Positive kernels for the spin-½ chain with XX couplings (1/2)^(r − 1) and short-range XX bonds

Each site n ∈ ℤ has a spin Sₙ of length ½ (ħ = 1), and

H = Σₙ Σᵣ J(r) (SˣₙSˣₙ₊ᵣ + SʸₙSʸₙ₊ᵣ) + Σₙ [−0.5 (SˣₙSˣₙ₊₁ + SʸₙSʸₙ₊₁)],

with J(r) = (1/2)^(r − 1) for every r ≥ 1. Bound the ground-state energy per site, e, with no cut-off on the range.

Bounds are rounded outwards (lower ones down, upper ones up), and each term of a lower bound, such as the self-energy, is rounded down. Gaps and percentages come from the printed numbers.

For a block of ℓ adjacent spins with total spin T, let Q(ℓ) = (Tˣ)² + (Tʸ)² ≥ 0. Summed over positions, it holds each pair at distance r < ℓ with weight 2(ℓ − r), and each [(Sˣₙ)² + (Sʸₙ)²] with weight ℓ. Since J = 1, 1/2, 1/4, 1/8, 1/16, 1/32, … is convex, the numbers a(ℓ) = [J(ℓ − 1) − 2J(ℓ) + J(ℓ + 1)]/2 are positive: a(4) = 1/32, a(5) = 1/64, a(6) = 1/128, a(7) = 1/256, …. Per site, the sum of a(ℓ)Q(ℓ) over ℓ ≥ 4 is ½G(0) [(Sˣₙ)² + (Sʸₙ)²] + Σᵣ G(r) [SˣₙSˣₙ₊ᵣ + SʸₙSʸₙ₊ᵣ], where G equals J for r ≥ 3 and continues inwards along a straight line, G(2) = 3/8, G(1) = 1/2 and G(0) = 5/8. G is called a positive kernel because this operator is nonnegative. Odd blocks have half-integer spin and Q ≥ 1/2, so it is even at least (1/2)[a(5) + a(7) + …] ≥ 0.0104.

Taking that operator out of H leaves J − G = 1/2 at r = 1 and 1/8 at r = 2, the short-range terms, and the self-energy −(5/16) [(Sˣₙ)² + (Sʸₙ)²] = −5/32. Apart from that constant, this is the sum of the translates of

K = (1/8) (Sˣ₁Sˣ₃ + Sʸ₁Sʸ₃),

and so at least K's lowest level per site. The cluster also holds S₂, which this operator leaves free but the sectors count. The sectors of K begin at −0.0625 for total Sᶻ = ±½ (3 states) and 0 for ±3/2 (1). So e ≥ −0.0625 − 0.1563 + 0.0104 = −0.2084.

A matrix-product state of bond dimension 24, with blocks of over 49 spins bounded piecewise by Cauchy–Schwarz, gives e ≤ −0.145. It has ⟨Q(4)⟩ = 0.61, ⟨Q(5)⟩ = 0.73, ⟨Q(6)⟩ = 0.84, ⟨Q(7)⟩ = 0.78 and ⟨Q(12)⟩ = 0.84. Its Σ a(ℓ)[⟨Q(ℓ)⟩ − min Q(ℓ)] over 4 ≤ ℓ ≤ 49 is 0.0326, which is 51% of the gap from −0.145 down to −0.2084.

Using only blocks with ℓ ≥ 6 gives G(0), …, G(4) ≈ 0.2188, 0.1875, 0.15625, 0.1250, 0.0938, so J − G ≈ 0.8125, 0.3438, 0.1250, 0.0312. Sharing each remaining term unevenly among its copies on five spins gives

K = 0.05 (Sˣ₁Sˣ₂ + Sʸ₁Sʸ₂) + 0.10625 (Sˣ₂Sˣ₃ + Sʸ₂Sʸ₃) + 0.10625 (Sˣ₃Sˣ₄ + Sʸ₃Sʸ₄) + 0.05 (Sˣ₄Sˣ₅ + Sʸ₄Sʸ₅) + 0.15 (Sˣ₁Sˣ₃ + Sʸ₁Sʸ₃) + 0.0438 (Sˣ₂Sˣ₄ + Sʸ₂Sʸ₄) + 0.15 (Sˣ₃Sˣ₅ + Sʸ₃Sʸ₅) + 0.0625 (Sˣ₁Sˣ₄ + Sʸ₁Sʸ₄) + 0.0625 (Sˣ₂Sˣ₅ + Sʸ₂Sʸ₅) + 0.0312 (Sˣ₁Sˣ₅ + Sʸ₁Sʸ₅).

The sectors of K begin at −0.1208 for total Sᶻ = ±½, −0.102 for ±3/2 and 0 for ±5/2. So e ≥ −0.1208 − 0.0547 (self-energy) + 0.0026 (odd blocks) − 0.0001 (rounding of the couplings) = −0.173.

Below, couplings that fit in a cluster are bounded by minimizing over density matrices with equal left and right marginals. The longer ones are each set to their least value, −0.5 J(r), or absorbed in a kernel that equals J at those distances. It is the straight line, or an optimized one that may hold any squares of weighted sums of 25 adjacent spins and reweight the odd blocks. A gap is the distance to −0.145 as a fraction of |e| ≈ 0.145.

spins | ΣJ beyond the cluster | bond by bond | gap | straight line | gap | optimized | gap | its time
3 | 0.50 | −0.50001 | 245% | −0.2084 | 44% | −0.20001 | 38% | 0.1 s
4 | 0.25 | −0.37501 | 159% | −0.2084 | 44% | −0.20001 | 38% | 0.2 s
5 | 0.13 | −0.229 | 58% | −0.172 | 19% | −0.167 | 15% | 0.2 s
6 | 0.063 | −0.188 | 30% | −0.159 | 9.7% | −0.159 | 9.7% | 0.2 s
7 | 0.031 | −0.176 | 21% | −0.159 | 9.7% | −0.158 | 9.0% | 0.6 s
8 | 0.016 | −0.169 | 17% | −0.159 | 9.7% | −0.158 | 9.0% | 2 s

Altogether −0.158 ≤ e ≤ −0.145. The lower bound comes from the table's optimized entry for eight spins, by a separate certificate that is not printed. On eight spins the optimized kernel leaves a gap of 0.013, 1.8 times smaller than the 0.024 from bounding far bonds one by one. The kernels there, and the uncertified means of SˣₙSˣₙ₊ᵣ + SʸₙSʸₙ₊ᵣ, are:

r | J | straight-line G | optimized G | mean with the optimized G | in the trial state
0 | – | 0.0391 | 0.0481 | – | –
1 | 1.0 | 0.0352 | 0.0449 | −0.017 | −0.065
2 | 0.50 | 0.0313 | 0.0413 | −0.341 | −0.262
3 | 0.25 | 0.0273 | 0.0361 | 0.012 | 0.021
4 | 0.13 | 0.0234 | 0.0304 | 0.205 | 0.119
5 | 0.063 | 0.0195 | 0.0244 | 0.012 | −0.011
6 | 0.031 | 0.0156 | 0.0185 | −0.341 | −0.078
7 | 0.016 | 0.0117 | 0.0131 | −0.017 | 0.007